Ising model on the oblique lattice, with J₁, J₂, J₃, W and h

The infinite oblique lattice consists of the integer points (x, y), with metric R² = 3x² + 2xy + 4y². Each site has a spin σ = ±1, and H = Σ J σᵢσⱼ + Σ W σᵢσⱼσₖ − Σ h σᵢ, counting each pair once, with couplings labelled by symmetry class. W acts on every image of the triangle (0,0), (1,0), (1,1) (2 per site).

class | R² | example | pairs per site
1 | 3 | (0,0) to (1,0) | 1
2 | 4 | (0,0) to (0,1) | 1
3 | 5 | (1,0) to (0,1) | 1

Bound the ground-state energy per site, E₀, for (J₁, J₂, J₃, W, h) = (4, 3, 2, 1, 9), (3, 2, 2, −1, 2) and (3, 1, −1, 2, 2).

With spatial averages M = ⟨σ⟩, C = ⟨σᵢσⱼ⟩ and T = ⟨σᵢσⱼσₖ⟩, the energy per site is E = J₁C₁ + J₂C₂ + J₃C₃ + 2WT − hM. An inequality that holds in every state of a small cluster can be averaged over all the cluster's symmetry images. That makes it a linear constraint on these moments in any configuration, periodic or not. Below, a, b, c, … are the values on a cluster's sites, in order, and brackets give the classes of their pairs. Each step adds a constraint that the last optimum violates, and minimizes E again. The steps were picked from a wider search, with the final certificate known.

For (4, 3, 2, 1, 9), E = −9M + 4C₁ + 3C₂ + 2C₃ + 2T. Term by term, E ≥ −20 at the moments (M, C₁, C₂, C₃, T) = (1, −1, −1, −1, −1).
On the pair a (0,0), b (1,0) [in class 1], L₁ = ⟨(1−a)(1−b)⟩ = 1 − 2M + C₁ ≥ 0. It was −2 at the last optimum; now linear programming gives E ≥ −12 at (1, 1, −1, −1, −1).
On (1,0), (0,1) [in class 3], L₂ = ⟨(1−a)(1−b)⟩ = 1 − 2M + C₃ ≥ 0. It was −2; now E ≥ −11 at (0, −1, −1, −1, −1).
On the triangle a (0,0), b (1,0), c (0,1) [ab in class 1; ac in 2; bc in 3], ⟨(a+b+c)²⟩ = 3 + 2C₁ + 2C₂ + 2C₃ ≥ 1, as the sum is odd, so L₃ = 1 + C₁ + C₂ + C₃ ≥ 0. It was −2; now E ≥ −19/2 at (1/2, 0, −1, 0, −1).
On (0,0), (0,1) [in class 2], L₄ = ⟨(1−a)(1−b)⟩ = 1 − 2M + C₂ ≥ 0. It was −1; now E ≥ −8 at (1/3, −1/3, −1/3, −1/3, −1).
On the parallelogram a (0,0), b (1,0), c (0,1), d (1,1), add these lines, whose means follow the arrows:
  −(b + c) → −2M
  ab + cd → 2C₁
  ac + bd → 2C₂
  2bc → 2C₃
  abd + acd → 2T
Over 2⁴ states the least sum is −2, so L₅ = 1 − M + C₁ + C₂ + C₃ + T ≥ 0. It was −4/3; now E ≥ −28/5 at (3/5, 1/5, 1/5, 1/5, −1).
On (0,0), (1,0), (1,1) [ab in class 1; abc in T], ⟨(1−a)(1+b)(1−c) + (1+a)(1−b)(1−c)⟩ = 2 − 2M − 2C₁ + 2T, so L₆ = 1 − M − C₁ + T ≥ 0. It was −4/5; now E ≥ −11/2 at (1/2, 0, 0, 0, −1/2).
The certificate is E + 11/2 = (9/4)L₁ + (1/8)L₂ + (9/8)L₄ + (15/8)L₅ + (1/8)L₆, in which no term is negative. From above, a search of periodic cells suggests σ = −1 only where 2x + y ≡ 0 mod 4 (4-site cell). Per cell 2 of 4, 2 of 4 and 2 of 4 pairs are antiparallel, which matches the optimum, so E₀ = −11/2.
Relative to the ordering energy (a uniformly random configuration’s energy minus this one’s), 11/2, the gap went 264%, 118%, 100%, 73%, 45%, 1.8%, 0, and dropping one constraint reopens it to 82% (L₁), 3.0% (L₂), 27% (L₄), 45% (L₅) or 1.8% (L₆). For general couplings the multipliers are (2J₁ − 2J₂ − 2J₃ + 2W + h)/4 on L₁, (6J₃ + h − 2J₁ − 2J₂ − 6W)/8 on L₂, (6J₂ + h − 2J₁ − 2J₃ − 6W)/8 on L₄, (2J₁ + 2J₂ + 2J₃ + 6W − h)/8 on L₅ and (10W + h − 2J₁ − 2J₂ − 2J₃)/8 on L₆. Varying h alone, the proof holds for 8 ≤ h ≤ 24. Below 8 the structure is beaten by σ = −1 only where x + y ≡ 0 mod 2 (2-site cell), with moments (0, −1, −1, 1, 0). Above 24 it is beaten by σ = +1 everywhere, with moments (1, 1, 1, 1, 1).

For (3, 2, 2, −1, 2), E = −2M + 3C₁ + 2C₂ + 2C₃ − 2T. With L₁ to L₆, E ≥ −5 at (1/3, −1/3, −1/3, −1/3, 1).
On the sites of L₆, ⟨(1−a)(1−b)(1−c) + (1+a)(1+b)(1−c)⟩ = 2 − 2M + 2C₁ − 2T, so L₇ = 1 − M + C₁ − T ≥ 0. It was −2/3; now E ≥ −21/5 at (1/5, 1/5, −3/5, −3/5, 1).
On (0,0), (1,0), (1,1) [bc in class 2; abc in T], ⟨(1−a)(1−b)(1−c) + (1−a)(1+b)(1+c)⟩ = 2 − 2M + 2C₂ − 2T, so L₈ = 1 − M + C₂ − T ≥ 0. It was −4/5; now E ≥ −4 at (0, 0, 0, −1, 1).
On the sites of L₅, add:
  bc → C₃
  −(abd + acd) → −2T
Over 2⁴ states the least sum is −1, so L₉ = 1 + C₃ − 2T ≥ 0. It was −2; now E ≥ −11/3 at (1/3, −1/3, −1/3, −1/3, 1/3).
The certificate is E + 11/3 = (1/3)L₁ + (5/3)L₃ + L₇ + (1/3)L₈ + (1/3)L₉. Take σ = −1 only where x − y ≡ 0 mod 3 (3-site cell). Per cell 2 of 3, 2 of 3 and 2 of 3 pairs are antiparallel, which matches the optimum, so E₀ = −11/3.
Relative to the ordering energy, 11/3, the gap went 36%, 15%, 9.1%, 0, and dropping one constraint reopens it to 36% (L₃), 18% (L₇) or 9.1% (L₉). Dropping just L₁ or L₈ costs nothing. The simpler choice of σ = −1 only where x ≡ 0 mod 2 (2-site cell) has moments (0, −1, 1, −1, 0), so the certificate's nonzero term is L₈ = 2, and it lies (1/3)·2 = 2/3 above the lower bound.

For (3, 1, −1, 2, 2), E = −2M + 3C₁ + C₂ − C₃ + 4T. With L₁ to L₉, E ≥ −8 at (0, −1, 0, 1, −1).
On the sites of L₆, ⟨(1−a)(1−b)(1+c) + (1+a)(1+b)(1+c)⟩ = 2 + 2M + 2C₁ + 2T, so L₁₀ = 1 + M + C₁ + T ≥ 0. It was −1; now E ≥ −7 at (1/3, −1/3, −1/3, 1, −1).
The certificate is E + 7 = L₁ + L₄ + 2L₁₀ + (1 − C₃) + 2(1 + T). Take σ = −1 only where x + y ≡ 0 mod 3 (3-site cell). Per cell 2 of 3, 2 of 3 and 0 of 3 pairs are antiparallel, which matches the optimum, so E₀ = −7.
Relative to the ordering energy, 7, the gap went 14%, 0, and dropping one constraint reopens it to 29% (L₁) or 14% (L₁₀). Dropping just L₄ costs nothing. As C₂ = −1/3 − (2/3)L₁ + L₄ + (2/3)L₁₀ − (2/3)(1 + T), any configuration within ε of E₀ has −1/3 − (2/3)ε ≤ C₂ ≤ −1/3 + ε.

The searches whose results were kept took 0.4 s.